A particle in a convex heptagon

The vertices are A(0, 0), B(1, 0), C(3, 1), D(4, 2), E(3, 3), F(2, 3) and G(0, 2). Bound the lowest eigenvalue λ of the continuum −∇² with hard walls.

Bounds are rounded outwards (lower ones down, upper ones up), and mean energies are rounded up. Gaps and errors come from the printed bounds.

Each side has a linear function d that vanishes on it, and a point's distance from it is d/|∇d|.

side | function | length | value at (3/2, 3/2) | length/distance
AB | d₁ = y | 1 | 3/2 | 2/3
BC | d₂ = 2y + 1 − x | √5 | 5/2 | 2
CD | d₃ = y + 2 − x | √2 | 2 | 1
DE | d₄ = 6 − x − y | √2 | 3 | 2/3
EF | d₅ = 3 − y | 1 | 3/2 | 2/3
FG | d₆ = x + 4 − 2y | √5 | 5/2 | 2
GA | d₇ = x | 2 | 3/2 | 4/3

The area is S = 8, the perimeter P = 11.301, and the last column adds up to Q = 8.3333. As d₂ + d₆ = 5, the inradius is R ≤ 5/(√5 + √5) ≤ 1.119. With j = 2.4048255… the first zero of J₀, the classical inequalities for convex regions give:

name | inequality | bound
Hersch | λ ≥ (π/2R)² | 1.970
Makai | λ ≥ (πP/4S)² | 1.230
Faber–Krahn | λ ≥ πj²/S | 2.271
Pólya–Szegő | λ ≤ j²Q/2S | 3.013
Pólya | λ ≤ (πP/2S)² | 4.924

Next, |∇ψ|² = (1/10)(∂xψ − 3∂yψ)² + (1/10)(3∂xψ + ∂yψ)². The longest chords in these directions are (5/7)×(1, −3) (between F and (19/7, 6/7)) and (4/3)×(3, 1) (between D and (0, 2/3)). On a chord t×v, the squared derivative along v costs at least π²/t², so λ ≥ π²(49/250 + 9/160) ≥ 2.489.

Barta's bound is the infimum of −∇²φ/φ for a positive φ. With φ = d₁^0.6 d₂^0.4 d₃^0.6 d₄^0.7 d₅^0.4 d₆^0.6 d₇^0.7 that ratio is

0.24/d₁² + 1.2/d₂² + 0.48/d₃² + 0.42/d₄² + 0.24/d₅² + 1.2/d₆² + 0.21/d₇² − 0.96/(d₁d₂) − 0.72/(d₁d₃) + 0.84/(d₁d₄) + 0.48/(d₁d₅) + 1.44/(d₁d₆) − 1.44/(d₂d₃) + 0.56/(d₂d₄) + 0.64/(d₂d₅) + 2.4/(d₂d₆) + 0.56/(d₂d₇) + 0.48/(d₃d₅) + 2.16/(d₃d₆) + 0.84/(d₃d₇) − 0.56/(d₄d₅) − 0.84/(d₄d₆) + 0.98/(d₄d₇) − 0.96/(d₅d₆) − 0.84/(d₆d₇).

Exact Bernstein coefficients on 13 triangles show it to be at least 1.99. At (1.7, 1.5), where d = (1.5, 2.3, 1.8, 2.8, 1.5, 2.7, 1.7), it is 1.996. This bound is below Faber–Krahn's.

Crouzeix–Raviart elements prove λ₂ ≥ 4.92, so Temple's bound is mean − variance/(4.92 − mean). The trial states are d₁d₂d₃d₄d₅d₆d₇ times a polynomial. The mean energy and variance below belong to the polynomial that is best for Temple, and Rayleigh's upper bound has its own.

degree | terms | mean | variance | Temple | Rayleigh | gap/Rayleigh | time
0 | 1 | 3.074 | 6.21 | no bound | 3.074 | – | 6 ms
1 | 3 | 3.060 | 6.19 | no bound | 2.994 | – | 7 ms
2 | 6 | 3.064 | 4.354 | 0.718 | 2.834 | 75% | 8 ms
4 | 15 | 3.083 | 3.119 | 1.385 | 2.773 | 50% | 10 ms
6 | 28 | 3.093 | 2.312 | 1.827 | 2.756 | 34% | 20 ms
8 | 45 | 3.099 | 1.936 | 2.035 | 2.7503 | 26% | 40 ms

Lehmann–Goerisch with 786 quintic finite-element functions gives 2.745259 ≤ λ ≤ 2.745263. Measured from the latter, Temple's error at degree 8 is about 140 times Rayleigh's. At C, with 161.6°, ψ grows as r^1.11, but these polynomials as r².